Closed walks for free fermions on a graph of six sites and six bonds

Each site has one fermion mode, and the number of particles is free. Enclose the lowest eigenvalue E₀ of
  (a) H = (−c₁†c₂ − c₂†c₃ − c₂†c₄ − c₃†c₅ − c₄†c₅ − c₅†c₆ + h.c.)
  (b) H = (−c₁†c₂ − 2c₂†c₃ − 2c₂†c₄ − 2c₃†c₅ − 2c₄†c₅ − c₅†c₆ + h.c.)
  (c) H = (−2c₁†c₂ − c₂†c₃ − c₂†c₄ − c₃†c₅ − c₄†c₅ − 2c₅†c₆ + h.c.)

Bounds, including intermediate ones, are rounded outwards (lower ones down, upper ones up). Percentages come from the rounded numbers as printed.

(a) Let T be the one-particle matrix. Filling its negative levels gives E₀ = (tr T − S)/2, with S = tr |T|. S is bounded through the traces of powers of T, which are sums over closed walks. Here tr T = 0. Applied to each site's unit vector, T, T² and T³ give
  site 1 (and 6, in another order): (0, −1, 0, 0, 0, 0), (1, 0, 1, 1, 0, 0), (0, −3, 0, 0, −2, 0)
  site 2 (and 5): (−1, 0, −1, −1, 0, 0), (0, 3, 0, 0, 2, 0), (−3, 0, −5, −5, 0, −2)
  site 3 (and 4): (0, −1, 0, 0, −1, 0), (1, 0, 2, 2, 0, 1), (0, −5, 0, 0, −5, 0)
Their squared norms add up to tr T² = 2 + 2·3 + 2·2 = 12, tr T⁴ = 2·3 + 2·13 + 2·10 = 52 and tr T⁶ = 2·13 + 2·63 + 2·50 = 252. By Hölder's inequality, √((tr T²)³/tr T⁴) ≤ S ≤ √(n tr T²) for n sites. That is √(12³/52) ≤ S ≤ √(6·12), or 5.7646 ≤ S ≤ 8.4853.

By the rows' sums of absolute values, every level has a size x between 0 and 3. Sum over the levels a polynomial that is nonnegative there, and whose only odd power is x:
  (x − 1)²(3 − x)(x + 5) = −x⁴ + 18x² − 32x + 15, so S ≤ (−52 + 18·12 + 15·6)/32 = 127/16 = 7.9375
  (2x² − 6x + 3)²(2x² + 12x + 21) = 8x⁶ − 108x⁴ + 594x² − 648x + 189, so S ≤ (8·252 − 108·52 + 594·12 + 189·6)/648 = 259/36 ≤ 7.1945
  x(x − 2)²(3 − x)(7x² + 49x + 100) = −7x⁶ + 131x⁴ − 1012x² + 1200x, so S ≥ (7·252 − 131·52 + 1012·12)/1200 = 887/150 ≥ 5.9133
Finally, E₀ = −S/2.

Hence −3.5973 ≤ E₀ ≤ −2.9566, a gap of 22% of the upper bound's depth below the spectrum's mean (at 0). Numerically (uncertified) E₀ ≈ −3.2361, so the lower bound has 56% of the slack.

(b) Here tr T = 0. Applied to each site's unit vector, T, T² and T³ give
  site 1 (and 6): (0, −1, 0, 0, 0, 0), (1, 0, 2, 2, 0, 0), (0, −9, 0, 0, −8, 0)
  site 2 (and 5): (−1, 0, −2, −2, 0, 0), (0, 9, 0, 0, 8, 0), (−9, 0, −34, −34, 0, −8)
  site 3 (and 4): (0, −2, 0, 0, −2, 0), (2, 0, 8, 8, 0, 2), (0, −34, 0, 0, −34, 0)
So tr T² = 2 + 2·9 + 2·8 = 36, tr T⁴ = 2·9 + 2·145 + 2·136 = 580 and tr T⁶ = 2·145 + 2·2457 + 2·2312 = 9828. By Hölder's inequality, √(36³/580) ≤ S ≤ √(6·36), or 8.9689 ≤ S ≤ 14.6970.

Now x ≤ 5:
  (2x − 3)²(5 − x)(x + 8) = −4x⁴ + 187x² − 507x + 360, so S ≤ (−4·580 + 187·36 + 360·6)/507 = 6572/507 ≤ 12.9626
  (2x² − 10x + 7)²(2x² + 20x + 57) = 8x⁶ − 316x⁴ + 4594x² − 7000x + 2793, so S ≤ (8·9828 − 316·580 + 4594·36 + 2793·6)/7000 ≤ 11.0695
  x(x − 4)²(5 − x)(13x² + 169x + 648) = −13x⁶ + 821x⁴ − 22768x² + 51840x, so S ≥ (13·9828 − 821·580 + 22768·36)/51840 = 7363/810 ≥ 9.0901
Finally, E₀ = −S/2.

Hence −5.5348 ≤ E₀ ≤ −4.5450, a gap of 22% of the upper bound's depth below the spectrum's mean (at 0). Numerically E₀ ≈ −5.1231, so the upper bound has 58% of the slack.

(c) Here tr T = 0. Applied to each site's unit vector, T, T² and T³ give
  site 1 (and 6): (0, −2, 0, 0, 0, 0), (4, 0, 2, 2, 0, 0), (0, −12, 0, 0, −4, 0)
  site 2 (and 5): (−2, 0, −1, −1, 0, 0), (0, 6, 0, 0, 2, 0), (−12, 0, −8, −8, 0, −4)
  site 3 (and 4): (0, −1, 0, 0, −1, 0), (2, 0, 2, 2, 0, 2), (0, −8, 0, 0, −8, 0)
So tr T² = 2·4 + 2·6 + 2·2 = 24, tr T⁴ = 2·24 + 2·40 + 2·16 = 160 and tr T⁶ = 2·160 + 2·288 + 2·128 = 1152. By Hölder's inequality, √(24³/160) ≤ S ≤ √(6·24), or 9.2951 ≤ S ≤ 12.

Now x ≤ 4:
  (x − 2)²(4 − x)(x + 8) = −x⁴ + 44x² − 144x + 128, so S ≤ (−160 + 44·24 + 128·6)/144 = 104/9 ≤ 11.5556
  (2x² − 7x + 4)²(4x² + 28x + 57) = 16x⁶ − 296x⁴ + 2201x² − 2744x + 912, so S ≤ (16·1152 − 296·160 + 2201·24 + 912·6)/2744 = 3671/343 ≤ 10.7027
  x(2x − 5)²(4 − x)(36x² + 324x + 845) = −144x⁶ + 4504x⁴ − 56325x² + 84500x, so S ≥ (144·1152 − 4504·160 + 56325·24)/84500 ≥ 9.4325
Finally, E₀ = −S/2.

Hence −5.3514 ≤ E₀ ≤ −4.7162, a gap of 13% of the upper bound's depth below the spectrum's mean (at 0). Numerically E₀ ≈ −4.8284, so the lower bound has 82% of the slack.